Frustrating spins 2 on a 6-site fragment of the triangular lattice

All 6 sites have spin s = 2. H = Σ J Sᵢ·Sⱼ over 7 bonds:
J = 1 on 1–2, 1–3, 1–4, 4–5, 5–6
J = x on 2–4, 3–4
As x rises from 0, bound the first point x* at which the ground state's total spin changes.

Bounds are rounded outwards (lower ones down, upper ones up), and the intercepts and slopes of the states' lines are rounded up. Percentages come from the printed bounds.

Write H = A + xB. For x ≤ 0, Lieb–Mattis applies to the sublattices {1,5} and {2,3,4,6}, of spins 2×2 = 4 and 4×2 = 8, so S = 4. Let E be the lowest energy with S = 4, and F that of the other 12 sectors. Certified diagonalization (<0.1 s) gives, at x = 0:
S | multiplets | energy ≥ | slope ⟨B⟩ ≤
0 | 65 | −17.867 | 0.357
1 | 180 | −19.860 | 1.071
2 | 260 | −21.363 | 4.159
3 | 295 | −22.575 | 6.058
4 | 285 | −23.638 | 7.526
5 | 240 | −20.901 | 7.381
6 | 180 | −17.369 | 7.353
7 | 120 | −13.083 | 7.336
The 5 sectors left out have energy ≥ −8.097.

Split B into solvable pieces, with S(…) summing spins:
  S₄·S(2,3) ≥ −2×(4 + 1) = −10
So B ≥ −10. By Weyl, F ≥ −22.575 − 10x while E's state at x = 0 gives E ≤ −23.637 + 7.526x, so x* ≥ 1.062/17.526 ≥ 0.0605.

E and F are concave, so they lie above their chords and below their states' lines ⟨A⟩ + x⟨B⟩. The spin holds while one of E's lines is under F's chords, and has changed once one of F's lines is under E's chords. A coarse scan first finds the spin changed at x = 0.5, so start there.
x = 0.5: E ≥ −20.172 with line −22.99 + 5.637x, and F ≥ −21.2 (S = 1) with line −18.535 − 5.329x.
  −23.637 + 7.526x minus F's chord is −1.062 at 0 and 1.326 at 0.5, so x* ≥ 0.5×1.062/2.388 ≥ 0.22.
  −18.535 − 5.329x minus E's chord is 5.103 at 0 and −1.0275 at 0.5, so x* ≤ 0.5×5.103/6.1305 ≤ 0.42.
x = 0.3: E ≥ −21.452 with line −23.528 + 6.926x, and F ≥ −21.212 (S = 3) with line −22.035 + 2.747x.
  [0, 0.3] is safe: at worst, at 0.3, −21.450 < −21.212.
  −23.528 + 6.926x minus F's chord is −0.2382 at 0.3 and 1.135 at 0.5, so x* ≥ 0.3 + 0.2×0.2382/1.3732 ≥ 0.334.
  −22.035 + 2.747x minus E's chord is 0.2411 at 0.3 and −0.4895 at 0.5, so x* ≤ 0.3 + 0.2×0.2411/0.7306 ≤ 0.367.
x = 0.38: E ≥ −20.911 with line −23.406 + 6.569x, and F ≥ −21.03 (S = 3) with line −21.716 + 1.808x.
  −23.406 + 6.569x minus F's chord is −0.2233 at 0.3 and 0.12022 at 0.38, so x* ≥ 0.3 + 0.08×0.2233/0.34352 ≥ 0.3520.
  −21.716 + 1.808x minus E's chord is 0.2784 at 0.3 and −0.11796 at 0.38, so x* ≤ 0.3 + 0.08×0.2784/0.39636 ≤ 0.3562.
x = 0.355: E ≥ −21.0764 with line −23.4536 + 6.6968x, and F ≥ −21.0787 (S = 3) with line −21.8209 + 2.0911x.
  −23.4536 + 6.6968x minus F's chord is −0.23256 at 0.3 and 0.002464 at 0.355, so x* ≥ 0.3 + 0.055×0.23256/0.235024 ≥ 0.3544.
  −21.8209 + 2.0911x minus E's chord is 0.25843 at 0.3 and −0.0021595 at 0.355, so x* ≤ 0.3 + 0.055×0.25843/0.2605895 ≤ 0.3546.

So 0.3544 ≤ x* ≤ 0.3546. The width is 0.056% of the lower end, and Weyl's bound reached 17% of that end. To first order in x, S = 1 would cross at (−19.86 + 23.638)/(7.526 − 1.071) ≈ 0.585. Classical spins start to cant near 0.333. Further diagonalization finds a ground state with S = 3 at x = 0.356; S = 1 at x = 0.5; S = 0 at x = 1, 1.5, 2, 3, 5 and 10.